Weighted clusters for a compass-type model on a six-coordinated trigonal net, K = (1, 1)

Spins 1/2 with Pauli matrices σ = (X, Y, Z) sit on an infinite six-coordinated trigonal net. Its 3D cell has three sites (A1 to A3), and A2(1,0,0) is A2 shifted by (1,0,0) cells. Each cell's nine bonds form two symmetry classes:
class 1, K₁ = 1: x-bonds A1–A2(1,0,0), A1–A3(1,1,0), A2–A3(0,1,0); y-bonds A1–A2, A1–A3, A2–A3 (making sheets)
class 2, K₂ = 1: z-bonds A1–A2(1,1,−1), A1–A3(0,1,1), A2–A3(−1,0,−1) (making chains)
H = Σ K σᵞᵢσᵞⱼ counts each bond once. Here γ is the bond's own axis. Bound the ground-state energy per site, e.

Bounds are rounded outwards (lower ones down, upper ones up), and a tiny safety margin can shift even round values. Gaps and percentages come from the printed numbers.

Let k₁, k₂ be the means of ⟨σᵞσᵞ⟩ over each class. Then e = 2k₁ + k₂. A symmetry that permutes the bonds' axes permutes X, Y and Z with them, by a rotation that includes time reversal if the permutation is odd. A site's half of its bonds splits by axis into anticommuting sums, with norms (1, 1, 1) at A1. Their squares add, so e ≥ −√(1² + 1² + 1²) ≥ −1.7321.

Any state bounds e from above. These repeat a unit along the given cell vectors, perhaps with commuting or disjoint gates on top, so that interval arithmetic can evaluate them on the infinite lattice.
optimized unit | repeated by | e ≤
six unentangled spins | (1,0,0) (0,1,0) (0,0,2) | −1 + 10⁻⁶
six spins with 18 commuting gates exp(−iθSᶻSᶻ), one a bond, in local axes | (1,0,0) (0,1,0) (0,0,2) | −1.1893
one 12-site cluster | (1,2,−1) (1,0,1) (1,0,−1) | −1.1456
one 12-site cluster joined by three 4-site gates | (1,2,−1) (1,0,1) (1,0,−1) | −1.1935

For Anderson's cluster bound, spread one cell's total couplings, 6 for k₁ and 3 for k₂, over the matching terms in a cluster, to make an operator W. Averaged over its symmetry copies, ⟨W⟩ = 3e in the ground state, so e ≥ λ/3 for its lowest eigenvalue λ. The weights can be tuned, and other terms added with weights that cancel over equivalent places, since neither changes that average. These are six of 49 clusters tried with tuned weights, each the best trade-off of bound and simplicity in its size range, except IV, picked as a weaker contrast:
I, a class-1 bond with three of its nine neighbours: A1, A2(1,0,0), A3(1,1,0), A3, A2(1,1,−1)
II, A1 with its six neighbours: A1, A2, A3(1,1,0), A3, A2(1,0,0), A3(0,1,1), A2(1,1,−1)
III, A1 with its six neighbours and two further sites: A1, A2, A3(1,1,0), A3, A2(1,0,0), A3(0,1,1), A2(1,1,−1), A2(0,0,1), A3(1,1,−1)
IV, a class-1 triangle with three of its twelve neighbours and three further sites: A1, A2(1,0,0), A3(1,1,0), A3, A1(1,0,0), A2(1,1,0), A1(0,0,1), A2(1,0,1), A3(1,1,1)
V, A1 with its six neighbours and four further sites: A1, A2, A3(1,1,0), A3, A2(1,0,0), A3(0,1,1), A2(1,1,−1), A2(0,0,1), A3(1,1,−1), A1(−1,0,1), A1(1,1,−1)
VI, A1 with its six neighbours and five further sites: A1, A2, A3(1,1,0), A3(0,1,0), A2(1,1,0), A1(0,1,0), A3, A2(1,0,0), A3(0,1,1), A2(1,1,−1), A2(0,0,1), A3(1,1,−1)

The table has certified lower bounds on e, with the number of free weights in brackets. The gap is from a row's best bound to the best trial state's energy, relative to that energy's magnitude, 1.1935.
cluster | sites | bonds by class | equal weights | tuned weights | added pair terms | added four-site terms | gap | seconds
I | 5 | 4+1 | −1.6181 | −1.3799 (3) | −1.3799 (11) | none free | 16% | <0.1
II | 7 | 6+2 | −1.6667 | −1.3095 (2) | −1.3095 (7) | none free | 9.7% | 0.1
III | 9 | 8+2 | −1.6181 | −1.2989 (3) | −1.2989 (15) | not run | 8.8% | 0.5
IV | 9 | 9+3 | −1.5070 | −1.4053 (2) | −1.4053 (12) | not run | 18% | 0.3
V | 11 | 12+2 | −1.6667 | −1.2826 (5) | −1.2826 (28) | not run | 7.5% | 2
VI | 12 | 12+2 | −1.7406 | −1.2989 (5) | −1.2989 (49) | not run | 8.8% | 5
On V, tuned weights close 81% of the gap from −1.6667 and added pair terms none. The 7 sites of II beat the 9 of IV by 0.0958.

Number the sites of V from 1 to 11. Each row's terms share its weight evenly.
for | terms | equal weight | mean in a ground state of that W | tuned weight
k₁ | 1–2, 1–3 | 1 | 0.000 | 2.16
k₁ | 1–4, 1–5 | 1 | 0.000 | 2.16
k₁ | 2–4, 3–5 | 1 | −1.000 | 0.697
k₁ | 6–8, 7–9 | 1 | 0.000 | 0.416
k₁ | 6–10, 7–11 | 1 | 0.000 | 0.416
k₁ | 8–10, 9–11 | 1 | −1.000 | 0.151
k₂ | 1–6, 1–7 | 3 | −1.000 | 3
Equal weights let k₁ be −1.000 on 2–4 but 0.000 on the equivalent 6–8. Tuning gives these two terms the weights 0.35 and 0.21, and both means become −0.239 in a mixture of the tuned W's lowest states. With these rounded weights, interval Cholesky factorization proves W ≥ −3.8481, so e ≥ −1.2827. The table's −1.2826 comes from a separate certificate, with the weights tuned to seven decimals.

The best lower bound is the table's entry for V with tuned weights, whose certificate isn't printed. So −1.2826 ≤ e ≤ −1.1935, which is 0.1935 to 0.2826 below the unentangled state's −1. Diagonalizing 12 sites with periods (2,0,0) (1,2,0) (0,0,1) gives an uncertified −0.8442, which the upper bound rules out for the infinite lattice.
uncertified mean | optimum of cluster V | best trial state | difference × coefficient in e
k₁ | −0.2389 | −0.1689 | 0.1400
k₂ | −0.8048 | −0.8558 | −0.0510
The last column adds up to 0.0890, which differs from cluster V's gap of 0.0891 owing to rounding.

Retuning cluster V, without added terms, at other values of K₂ gives these bounds, beside its uncertified means:
K₂ | e ≥ | k₁ | k₂
0.25 | −0.7723 | −0.32 | −0.51
0.5 | −0.9165 | −0.30 | −0.64
0.75 | −1.0893 | −0.27 | −0.74
1.25 | −1.4900 | −0.21 | −0.85
1.5 | −1.7083 | −0.19 | −0.89
2 | −2.1646 | −0.15 | −0.93
Used as a trial state at another K₂, the original ground state has energy e + (k₂)(K₂ − 1), which can't be below that row's bound. Since e ≤ −1.1935, K₂ = 2 gives k₂ ≥ (−2.1646 + 1.1935)/1 ≥ −0.972 and K₂ = 0.25 gives k₂ ≤ (−0.7723 + 1.1935)/(−0.75) ≤ −0.561.